Lower bounds from smaller clusters, for charges (−1, −1, −1, +4) of masses (5, 3, 3, 1) in a plane

Four point charges move in a continuous plane, with H = Σ pᵢ²/2mᵢ + Σᵢ<ⱼ qᵢqⱼ/rᵢⱼ and ħ = 1. Particles 1 to 4 have charges −1, −1, −1, +4 and masses 5, 3, 3, 1. E is the bottom of the spectrum, at zero total momentum, with identical particles symmetric in space. Labels such as 14 name groups of particles. Bound E by splitting H.

Bounds are rounded outwards (lower ones down, upper ones up). Gaps, and percentages of them, come from the printed numbers.

If H is split into pieces, E is at least the sum of their ground energies. An attraction −g/r with kinetic energy νk²/2, where the momentum k is conjugate to the separation, has the ground energy −2g²/ν. An isolated pair has ν = 1/mᵢ + 1/mⱼ:
attracting pairs | g | ν | energy alone
14 | 4 | 1.2 | −80/3
24, 34 | 4 | 4/3 | −24

Drop the repulsions (12, 13, 23) and divide each particle's kinetic energy equally among its attractions. Rounded down, the pairs get ν₁₄ = 8/15; ν₂₄ = ν₃₄ = 2/3, so E ≥ −2[16/(8/15) + 2 × 16/(2/3)] = −156.00. Better, particle 4 gives 0.42 to 14, 0.29 to 24 and 0.29 to 34. Then ν₁₄ = 0.62; ν₂₄ = ν₃₄ = 0.6233, and E ≥ −2[16/0.62 + 2 × 16/0.6233] ≥ −154.30.

At zero total momentum p₁ can be eliminated, and any combination Σcₙpₙ with cⱼ − cᵢ = 1 (and c₁ = 0) is conjugate to the separation of i and j. A semidefinite program picks
k₁₄ = 0.49p₂ + 0.49p₃ + p₄, ν₁₄ = 0.862
k₂₄ = −0.58p₂ + 0.01p₃ + 0.42p₄, ν₂₄ = 0.947
k₃₄ = 0.01p₂ − 0.58p₃ + 0.42p₄, ν₃₄ = 0.947
To three decimals, Σνk² is 0.526p₂² + 0.526p₃² + 1.196p₄² + 0.392p₂·p₃ + 0.391p₂·p₄ + 0.391p₃·p₄, and twice the kinetic energy is 0.533p₂² + 0.533p₃² + 1.2p₄² + 0.4p₂·p₃ + 0.4p₂·p₄ + 0.4p₃·p₄. Unrounded, the latter minus the former is positive semidefinite. So E ≥ −2[16/0.862 + 2 × 16/0.947] ≥ −104.71.

A triple can also keep part of a repulsion. Each takes a positive part of the kinetic form, which fixes its three ν (rounded here, with their shares of the isolated values; the rest of each is spent in triples that lack that pair). Its energy is at least inf (hφ)/φ for its Hamiltonian h and any φ > 0 (Barta). Here log φ is a polynomial of 255 terms in compactified distances, and Bernstein expansions verify the infimum. With optimized shares:
124 (and likewise 134): potential −2/r₁₄ − 2.2/r₂₄ + 1/r₁₂, with ν₁₄ = 0.5499 (46%), ν₂₄ = 0.6699 (50%), ν₁₂ = 0.1924 (36%). Its pair 14 alone would have −14.55, and the triple is above −24.269.
234: potential −1.8/r₂₄ − 1.8/r₃₄ + 1/r₂₃, with ν₂₄ = 0.5258 (39%), ν₃₄ = 0.5258 (39%), ν₂₃ = 0.1992 (30%). Its pair 24 alone would have −12.32, and the triple is above −19.194.
So E ≥ −2 × 24.269 − 19.194 ≥ −67.74.

From above, 200 correlated Gaussians give E ≤ −64.49, in ball arithmetic. Relative to that energy:
pieces | E ≥ | gap | seconds
pairs, equal shares | −156.00 | 142% | –
pairs, tuned shares | −154.30 | 139% | –
pairs, mixed momenta | −104.71 | 62% | 0.01
triples | −67.74 | 5.0% | 87
Thus −67.74 ≤ E ≤ −64.49, from the row for triples. Triples close 92% of the gap that pairs leave.

The rest is uncertified. The triples' own trial energies add up to −67.18, so up to about 17% of their gap comes from bounding them, and the rest from the splitting. With the repulsions dropped, the best triples would give about −100. In the Gaussian state the repulsion is 18.2 (12, 13) and 8.18 (23), or 66% of the pairs' gap of 40.22. Each triple's mean in that state exceeds its bound. The last column is the loss, relative to |E|, of the best splitting without that triple and its copies.
triple | mean | excess, over all copies | loss without it
124 (×2) | −23.203 | 2.132 | 36%
234 | −18.089 | 1.105 | 14%

The relaxations' optimal ⟨1/r⟩, beside the Gaussian state's:
pairs | coupling | pairs' optimum | triples' optimum | Gaussians
12, 13 | +1 | dropped | 8.6 | 9.09
14 | −4 | 18.6 | 14 | 14.2
23 | +1 | dropped | 7.5 | 8.18
24, 34 | −4 | 16.9 | 13 | 12.3